Delsarte–Yudin bounds for 31 quaternionic lines on ℍP² with the long-range repulsion −r

N = 31 lines in quaternionic 3-space act as classical particles. Unit vectors x and y have the distance r = √(1 − |⟨x,y⟩|²). The energy E sums −r over all 465 pairs, and E₀ is its minimum.

Bounds are rounded outwards (lower ones down, upper ones up). Gaps come from the printed bounds.

With t = |⟨x,y⟩|², a pair has f(t) = −(1 − t)^(1/2). The zonal polynomials of ℍP² are P₁ = (3t − 1)/2, P₂ = (28t² − 21t + 3)/10, P₃ = (30t³ − 36t² + 12t − 1)/5, P₄ = (99t⁴ − 165t³ + 90t² − 18t + 1)/7, … By the addition theorem, each structure factor S_k = 1 + (2/31) Σ_pairs P_k(t) is a sum of squares. For h = Σ c_k P_k,
E = 480.5 c₀ − 15.5 h(1) + Σ_pairs (f − h) + 15.5 Σ_(k≥1) c_k S_k,
so E₀ ≥ 480.5 c₀ − 15.5 h(1) if h ≤ f and c₁, c₂, … ≥ 0.

Where should h touch f? The uniform moments are ⟨t^j⟩ = 1/3, 1/7, 1/14, … If S₁ to S_m vanished, a particle's 30 partners would have Σ t^j = 31⟨t^j⟩ − 1 = 28/3, 24/7, 17/14, … up to j = m. Rule m, the Gauss or Radau quadrature for these sums, puts w partners at each root t of a polynomial. As f's derivatives are nonnegative, its Hermite interpolant there is an h ≤ f. Each has c_k ≥ 0, and proves E₀ ≥ 15.5 Σ w f. The last column is the rule's own 1 + Σ w P_(m+1)(t), which no real configuration can make negative. All entries are calculated from the unrounded t and w.
m | polynomial | t (w) | f(t) | lower bound | S_(m+1)
1 | 45t − 14 | 0.311 (30) | −0.8300 | −385.95 | −1.5
2 | t(49t − 18) | 0 (4.59), 0.367 (25.41) | −1.000, −0.7954 | −384.4235 | 0.27
At m = 3, 224t² − 63t − 6 has a root outside (0, 1). Rule 2 has S₄ = 2.2, S₅ = 0.29, S₆ = 1.2, S₇ = 0.84, S₈ = 1.3, and nothing negative up to k = 14, so by duality those degrees add nothing.

For an explicit h of degree 2, round the nodes to 0, 0.35, 0.35 (doubled where h is tangent). Calculated unrounded and shown to 6 decimals, f's divided differences are
order 0: −1, −0.806226, −0.806226
order 1: 0.553641, 0.620174
order 2: 0.190094
h = −1 + 0.553641t + 0.190094t(t − 0.35)
= −1 + 0.487108t + 0.190094t²
= −0.810474 + 0.419786 P₁ + 0.067891 P₂.
Here f − h = t(t − 0.35)² f⁽³⁾(ξ)/6 ≥ 0, h(1) = −0.3228 and E₀ ≥ −384.430.

The best of 1000 numerical descents has, numerically, 31 inequivalent sites, with t from 0.001 to 0.493. Its verified energy gives −384.4235 ≤ E₀ ≤ −384.3408. Random positions average −375.758, so the correlation energy (the amount that the upper bound saves) is 8.583. Relative to the correlation energy, the gap is 19% at degree 1 and 0.96% at 2.

Of the remaining gap of 0.0827, Σ (f − h) supplies 76.0% (all shares are uncertified, and from unrounded values). Here the trial's pairs are assigned to the relaxed optimum's nearest shell in t:
r | partners, relaxed | partners, trial | share of gap
0.795 | 25.4 | 24.71 | 40.8%
1.000 | 4.59 | 5.29 | 35.2%
The S_k supply 24.0%. Forbidding P_k at degree 2 adds the last column to the relative gap. A 0 means zero within the solvers' tolerance.
k | c_k | relaxed S_k | trial S_k | share of gap | loss
1 | 0.421 | 0 | 4.2×10⁻⁶ | under 0.1% | 939%
2 | 0.0696 | 0 | 0.018 | 24.0% | 18%

No slack term can exceed the gap, so a ground state has every r ≥ 0.32 (by interval bounds on the last f − h; the trial's least is 0.712) and S₁ ≤ 0.0827/(15.5c₁) ≤ 0.013.